Weighted cluster bounds for the Hubbard model on a chain with hexagons and four sites per cell at n = 1

Spin-½ electrons move on an infinite one-dimensional lattice with sites A, B, C and D in each cell. Each cell's bonds, with the far end's cell offset in brackets, are of five types:
  α: A–B
  β: B–D
  γ: C–D
  δ: A–A(1)
  ζ: D–D(1)
Coordination numbers are 3 for A, 2 for B, 1 for C, and 4 for D.

  H = −Σ_bonds t T_ij + Σ_sites (U/2) q_i²,

with T_ij = Σ_σ (c†_iσ c_jσ + h.c.) and q_i = n_i − 1. Here t = 1 and U = 4. There is n = 1 electron per site, and e is the ground-state energy per site. How well do clusters of 2 to 8 sites, and stars, bound e from below?

Bounds are rounded outwards (lower ones down, upper ones up), and levels are rounded down unless marked “about”. Gaps and percentages come from the printed numbers.

Single bonds. Sharing each site's terms equally among its bonds writes H as a sum of two-site operators h.
  α, 1 per cell (1 = A, 2 = B): h = −T_12 + (2/3) q_1² + q_2². With N = 0 to 4 electrons the lowest levels are 5/3, 5/6 − (1/6)√37 ≥ −0.1805, −4/3, 5/6 − (1/6)√37 ≥ −0.1805 and 5/3.
  β, 1 per cell (1 = B, 2 = D): h = −T_12 + q_1² + 0.5 q_2². The levels are 1.5, 0.75 − 0.25√17 ≥ −0.2808, 0.75 − 0.25√73 ≥ −1.3861, 0.75 − 0.25√17 ≥ −0.2808 and 1.5.
  γ, 1 per cell (1 = C, 2 = D): h = −T_12 + 2 q_1² + 0.5 q_2². The levels are 2.5, 0, 1.25 − 0.25√89 ≥ −1.1085, 0 and 2.5.
  δ, 1 per cell (1 = A, 2 = A): h = −T_12 + (2/3)(q_1² + q_2²). The levels are 4/3, −1/3, 2/3 − (2/3)√10 ≥ −1.4416, −1/3 and 4/3.
  ζ, 1 per cell (1 = D, 2 = D): h = −T_12 + 0.5(q_1² + q_2²). The levels are 1, −0.5, 0.5 − 0.5√17 ≥ −1.5616, −0.5 and 1.
The minima add, so e ≥ [−1.3334 − 1.3861 − 1.1085 − 1.4416 − 1.5616]/4 = −1.7078.

Stars. Give each site its own terms and half of each of its bonds. Its neighbours then enter through a single orbital 2, with hopping ½√(Σt²).
  A: Σt² = 3 × 1², so h = −√0.75 T_12 + 2 q_1², with lowest level −1 at N = 2.
  B: Σt² = 2 × 1², so h = −√0.5 T_12 + 2 q_1², with lowest level 1 − √3 ≥ −0.7321 at N = 2.
  C: Σt² = 1², so h = −0.5 T_12 + 2 q_1², with lowest level 1 − √2 ≥ −0.4143 at N = 2.
  D: Σt² = 4 × 1², so h = −T_12 + 2 q_1², with lowest level 1 − √5 ≥ −1.2361 at N = 2.
So e ≥ [−1.0000 − 0.7321 − 0.4143 − 1.2361]/4 ≥ −0.8457.

Upper bounds come from trial states. Uncorrelated sites, filled at random so as to minimize just the on-site terms, have energy 0. A Hartree–Fock state in a doubled cell (local spins up to 0.45, hardly any net spin) gives e ≤ −0.5577. Matrix-product states of bond dimension 16, 40 and 100 give e ≤ −0.6216, −0.6373 and −0.6440. A gap is the distance from a lower bound to −0.6440, relative to the energy 0.6440 gained over the uncorrelated sites.

Anderson's clusters. Averaging a ground state over the lattice's symmetries keeps its energy and gives equivalent terms equal means. So if a cluster operator h has the same total coefficient, for each type of term, as one cell of H, then 4e = ⟨h⟩, which is at least the lowest level λ of h over all sectors of particle number and Sᶻ. Particle–hole symmetry makes a chemical potential unnecessary. A cluster's means refer to the lowest state of h, or to a mixture if there are several. Several clusters (I, II, …) may share h, and then their λ add. In equal sharing, each of them counts once for every symmetric copy that it has per cell. The table gives the lower bound on e when each total is shared equally, and when the shares are optimized. Sites are named by position, so B1 is site B of cell 1.
row | sites | shape | bonds | largest sector | equal weights | optimized | gap | seconds
(a) | A0 B0 D0; C0 D0 D1; A0 B0 A1 | path; path; path | 1α 1β; 1γ 1ζ; 1α 1δ | 9 | −1.2340 | −1.1177 | 74% | 0.1
(b) | A0 B0 C0 D0; A0 B0 D0 A1; A0 B0 D0 D1 | path; path; path | 1α 1β 1γ; 1α 1β 1δ; 1α 1β 1ζ | 36 | −1.3252 | −1.1154 | 73% | 0.2
(c) | A0 B0 C0 D0; A0 A1 B1 A2; C0 D0 C1 D1 | path; star; path | 1α 1β 1γ; 1α 2δ; 2γ 1ζ | 36 | −1.0771 | −0.9897 | 54% | 0.2
(d) | A0 B0 C0 D0 A1; A0 B0 C0 D0 D1 | path; tree | 1α 1β 1γ 1δ; 1α 1β 1γ 1ζ | 100 | −1.1041 | −0.9268 | 44% | 0.3
(e) | A0 B0 C0 D0 D1; A0 A1 B1 D1 A2 | tree; tree | 1α 1β 1γ 1ζ; 1α 1β 2δ | 100 | −0.9937 | −0.8268 | 28% | 0.3
(f) | A0 B0 C0 D0 A1 D1 | tree | 1α 1β 1γ 1δ 1ζ | 400 | −0.9247 | −0.8925 | 39% | 0.2
(g) | A0 B0 C0 D0 A1 B1 D1 | 6-ring, one dangling site | 2α 2β 1γ 1δ 1ζ | 1225 | −0.8994 | −0.8792 | 37% | 1
(h) | A0 D0 A1 B1 C1 D1 D2 | tree | 1α 1β 1γ 1δ 2ζ | 1225 | −0.8805 | −0.8005 | 24% | 0.7
(i) | A0 B0 C0 D0 A1 B1 C1 D1 | 6-ring, two dangling sites | 2α 2β 2γ 1δ 1ζ | 4900 | −0.8661 | −0.8661 | 34% | 5
(j) | A0 D0 A1 B1 C1 D1 A2 D2 | tree | 1α 1β 1γ 2δ 2ζ | 4900 | −0.8131 | −0.6920 | 7.5% | 4
With equal weights (b) and (d) each lose to some smaller cluster. Optimized, (h) with 7 sites beats every equal-weight row. At equal size, optimized (h) beats (g) and (j) beats (i) despite having fewer bonds.

Number the sites as listed, from 1. Row (a) has bonds α 12, β 23 in I, γ 12, ζ 23 in II and α 12, δ 13 in III. Its optimized weights round to
  h on I = −0.51 T_12 − T_23 − 0.01 q_1² + 2.02 q_2² + 0.25 q_3².
  h on II = −T_12 − T_23 + 2 q_1² + 2.28 q_2² − 0.53 q_3².
  h on III = −0.49 T_12 − T_13 + 1.47 q_1² + 0.54 q_3² − 0.02 q_2².
With 0, 1, 2, … electrons the lowest levels are about 2.26, −0.30, −1.369, −1.371, −1.369, −0.30, 2.26 on I; 3.75, 0.44, −1.667, −1.671, −1.667, 0.44, 3.75 on II; 1.99, −0.20, −1.428, −1.429, −1.428, −0.20, 1.99 on III. The proved minima give e ≥ [−1.3711 − 1.6711 − 1.4295]/4 ≥ −1.1180. A separate certificate, not shown, has less rounded coefficients, and its own minima over all particle numbers give −1.1177.

Row (d) has bonds α 12, β 24, γ 34, δ 15 in I and α 12, β 24, γ 34, ζ 45 in II. Its optimized weights round to
  h on I = −0.88 T_12 − 0.14 T_24 − 0.04 T_34 − T_15 + 1.77 q_1² + 0.28 q_5² + 1.07 q_2² + 0.13 q_3² − 0.07 q_4².
  h on II = −0.12 T_12 − 0.86 T_24 − 0.96 T_34 − T_45 − 0.05 q_1² + 0.93 q_2² + 1.87 q_3² + 2.02 q_4² + 0.05 q_5².
The levels are about 3.18, 0.51, −1.16, −1.57, −1.708, −1.713, −1.708, −1.57, −1.16, 0.51, 3.18 on I; 4.82, 1.53, −0.77, −1.72, −1.994, −1.996, −1.994, −1.72, −0.77, 1.53, 4.82 on II. The proved minima give e ≥ [−1.7127 − 1.9956]/4 ≥ −0.9271. A separate certificate with less rounded coefficients gives −0.9268.

Row (e) has bonds α 12, β 24, γ 34, ζ 45 in I and α 23, β 34, δ 12 25 in II. Its optimized weights round to
  h on I = −0.18 T_12 − 0.91 T_24 − T_34 − T_45 − 0.1 q_1² + 1.08 q_2² + 2 q_3² + 1.89 q_4² + 0.15 q_5².
  h on II = −0.82 T_23 − 0.09 T_34 − (T_12 + T_25)/2 + 0.07(q_1² + q_5²)/2 + 2.03 q_2² + 0.92 q_3² − 0.04 q_4².
The levels are about 5.02, 1.69, −0.73, −1.78, −2.118, −2.116, −2.118, −1.78, −0.73, 1.69, 5.02 on I; 2.98, 0.36, −1.01, −1.163, −1.190, −1.191, −1.190, −1.163, −1.01, 0.36, 2.98 on II. The proved minima give e ≥ [−2.1177 − 1.1911]/4 = −0.8272. A separate certificate with less rounded coefficients gives −0.8268.

Row (j) has bonds α 34, β 46, γ 56, δ 13 37, ζ 26 68. In its certificate, h is the sum over rows of the coefficient times the average of the operators.
operators | equal share | mean at equal shares (uncertified) | optimized coefficient, rounded
q_i² on A, total 2:
  q_1², q_7² | 2/3 | 0.12 | 0
  q_3² | 1/3 | 0.34 | 2
q_i² on D, total 2:
  q_2², q_8² | 2/3 | 0.09 | 0
  q_6² | 1/3 | 0.35 | 2
The terms that leave no choice add −T_34 − T_46 − T_56 − (T_13 + T_37)/2 − (T_26 + T_68)/2 + 2 q_4² + 2 q_5².
The levels are about 8.00, 4.31, 1.21, −0.92, −2.45, −2.69, −2.768, −2.768, −2.768, −2.768, −2.768, −2.69, −2.45, −0.92, 1.21, 4.31, 8.00. The proved minimum gives e ≥ −2.7677/4 ≥ −0.6920. Equal weights let ⟨q_6²⟩ exceed ⟨q_2²⟩ by 0.26, and the optimum brings both to about 0.28.

Reweighting (j) gains 0.1211, or 72% of its gap at equal weights.

The gap 0.0480 of (j) splits among the terms of H by the difference of their uncertified means:
term | coefficient per site | mean in the bound | in the best trial state | part of the gap
T_ij on α bonds | −0.25 | 0.9992 | 1.1327 | −0.033
T_ij on β bonds | −0.25 | 0.8410 | 0.7907 | 0.013
T_ij on γ bonds | −0.25 | 0.9198 | 1.0626 | −0.036
T_ij on δ bonds | −0.25 | 0.9345 | 0.7053 | 0.057
T_ij on ζ bonds | −0.25 | 0.7984 | 0.6094 | 0.047
q_i² on A | 0.5 | 0.2567 | 0.2498 | −0.003
q_i² on B | 0.5 | 0.2081 | 0.2082 | 0.00005
q_i² on C | 0.5 | 0.1155 | 0.1293 | 0.007
q_i² on D | 0.5 | 0.2823 | 0.2748 | −0.004

Result: −0.6920 ≤ e ≤ −0.6440, a gap of 7.5%. The lower bound comes from row (j), as worked above. The best mean-field energy found, −0.5577, is too high by 0.0863 to 0.1343.